Anticommuting sets for a compass model in a field on an infinite decorated chain of four sites per cell

Each site has a spin ½ with Pauli matrices X, Y, Z, and a string is a product of these. H is the sum of h over all shifts of the site numbers by multiples of 4. Enclose the ground-state energy per cell, e₀, for
  (a) h = −3X₁X₃ − 3Z₂Z₃ − 3X₂X₄ − 3Z₃Z₄ − 3Y₃Y₈ − X₁ − X₂ − 2X₃ − 2X₄
  (b) h = −2Y₁Y₃ − X₂X₃ − 2Y₂Y₄ − 2X₃X₄ − Z₃Z₈ − X₁ − X₂ − X₃ − 2X₄

Bounds are rounded outwards (lower ones down, upper ones up). Percentages come from the rounded numbers as printed.

(a) Giving each term its own lowest eigenvalue, e₀ ≥ −21. After averaging the state over shifts, a string and its shifts have the same mean. These terms anticommute:
  X₁X₃ with Z₂Z₃, Z₃Z₄, Y₃Y₈
  Z₂Z₃ with X₂X₄, Y₃Y₈, X₂, X₃
  X₂X₄ with Z₃Z₄
  Z₃Z₄ with Y₃Y₈, X₃, X₄
  Y₃Y₈ with X₃, X₆X₈, Z₇Z₈, X₈
A sum Σ aP of mutually anticommuting strings squares to Σ a², so it is at least −√(Σ a²). Splitting the terms into such groups,
  −3X₁X₃ − 3Z₂Z₃ ≥ −√(9 + 9) = −3√2
  −3X₆X₈ − 3Z₇Z₈ − 3Y₃Y₈ ≥ −√(9 + 9 + 9) = −3√3
  −X₁ − X₂ − 2X₃ − 2X₄ ≥ −6 (term by term)
and e₀ ≥ −6 − 3√2 − 3√3 ≥ −15.4388.

Putting a = ⟨P⟩ gives Σ⟨P⟩² ≤ 1 on any such set. These inequalities can be added with weights, even where the sets overlap. The weighted sets
  1 × {X₁}
  1 × {Z₂Z₃, X₂}
  3 × {X₁X₃, Z₂Z₃, Y₃Y₈}
  2 × {Z₂Z₃, Y₃Y₈, X₃}
  3 × {Y₃Y₈, X₆X₈, Z₇Z₈}
  2 × {Y₃Y₈, Z₇Z₈, X₈}
add up to 3⟨X₁X₃⟩² + 6⟨Z₂Z₃⟩² + 3⟨X₂X₄⟩² + 5⟨Z₃Z₄⟩² + 10⟨Y₃Y₈⟩² + ⟨X₁⟩² + ⟨X₂⟩² + 2⟨X₃⟩² + 2⟨X₄⟩² ≤ 12. By Cauchy–Schwarz, with each squared coupling divided by its coefficient in that sum,
  ⟨h⟩² ≤ 12·(9/3 + 9/6 + 9/3 + 9/5 + 9/10 + 1 + 1 + 4/2 + 4/2) = 972/5,
so e₀ ≥ −18√15/5 ≥ −13.9428.

For an upper bound, start from the state with X₁ = X₂ = X₃ = X₄ = 1, repeated every four sites. With c = cos θ and s = sin θ, U = exp(iθG/2) has U†PU = cP + i·sPG if P anticommutes with G. Apply U, with all its repeats, in turn for
  G = Z₂Y₃, c₁ = 24/25, s₁ = 7/25
  G = Z₃Y₄, c₂ = 24/25, s₂ = 7/25
  G = Z₃Y₈, c₃ = 24/25, s₃ = −7/25
Only products of the fixed strings have nonzero means in the starting state, so ⟨X₁X₃⟩ = ⟨X₂X₄⟩ = ⟨X₃⟩ = c₁c₂c₃ = 13824/15625, ⟨Z₂Z₃⟩ = s₁ = 7/25, ⟨Z₃Z₄⟩ = s₂c₃ = 168/625, ⟨Y₃Y₈⟩ = −c₁c₂s₃ = 4032/15625, ⟨X₁⟩ = 1, ⟨X₂⟩ = c₁ = 24/25, ⟨X₄⟩ = c₂c₃ = 576/625. This gives ⟨h⟩ = −3·(13824/15625) − 3·(7/25) − 3·(13824/15625) − 3·(168/625) − 3·(4032/15625) − 1 − 24/25 − 2·(13824/15625) − 2·(576/625) ≤ −13.3016.

Hence −13.9428 ≤ e₀ ≤ −13.3016, a gap of 4.8% of the trial energy's depth below the spectrum's mean (at 0). A ring of 12 sites gives −13.417 (uncertified).

(b) Term by term, e₀ ≥ −13. These terms anticommute:
  Y₁Y₃ with X₂X₃, X₃X₄, Z₃Z₈, X₁, X₃
  X₂X₃ with Y₂Y₄, Z₃Z₈
  Y₂Y₄ with X₃X₄, X₂, X₄
  X₃X₄ with Z₃Z₈
  Z₃Z₈ with X₃, Y₆Y₈, X₇X₈, X₈
Grouping the terms,
  −2Y₁Y₃ − 2X₃X₄ ≥ −√(4 + 4) = −2√2
  −2X₈ − Z₃Z₈ − 2Y₆Y₈ ≥ −√(4 + 1 + 4) = −3
  −X₁ − X₂ − X₃ − X₂X₃ ≥ −4 (term by term)
and e₀ ≥ −7 − 2√2 ≥ −9.8285.

The weighted sets
  1 × {Y₁Y₃, X₁}
  1 × {Y₂Y₄, X₂}
  1 × {Y₁Y₃, X₂X₃, Z₃Z₈}
  1 × {Y₁Y₃, X₃X₄, Z₃Z₈}
  1 × {Y₁Y₃, Z₃Z₈, X₃}
  2 × {Z₃Z₈, Y₆Y₈, X₈}
  1 × {Z₃Z₈, Y₆Y₈, X₇X₈}
add up to 4⟨Y₁Y₃⟩² + ⟨X₂X₃⟩² + 4⟨Y₂Y₄⟩² + 2⟨X₃X₄⟩² + 6⟨Z₃Z₈⟩² + ⟨X₁⟩² + ⟨X₂⟩² + ⟨X₃⟩² + 2⟨X₄⟩² ≤ 8. By Cauchy–Schwarz,
  ⟨h⟩² ≤ 8·(4/4 + 1 + 4/4 + 4/2 + 1/6 + 1 + 1 + 1 + 4/2) = 244/3,
so e₀ ≥ −9.0185.

For an upper bound, take these blocks side by side (unnormalized, with Z = 1 on ↑), repeated every four sites:
  2|↑↑⟩ + 3|↑↓⟩ + 3|↓↑⟩ + 2|↓↓⟩ on sites 1 and 3, with ⟨X₁⟩ = ⟨X₃⟩ = 12/13, ⟨Z₃⟩ = 0, ⟨Y₁Y₃⟩ = 5/13
  2|↑↑⟩ + 3|↑↓⟩ + 3|↓↑⟩ + 2|↓↓⟩ on sites 2 and 4, with ⟨X₂⟩ = ⟨X₄⟩ = 12/13, ⟨Z₄⟩ = 0, ⟨Y₂Y₄⟩ = 5/13
A term's mean is the product of its parts' means in the blocks. This gives ⟨h⟩ = −2·(5/13) − (12/13)·(12/13) − 2·(5/13) − 2·(12/13)·(12/13) − 12/13 − 12/13 − 12/13 − 2·(12/13) = −1472/169 ≤ −8.7100.

Hence −9.0185 ≤ e₀ ≤ −8.7100, a gap of 3.5% of the trial energy's depth below the spectrum's mean (at 0). A ring of 12 sites gives −8.793.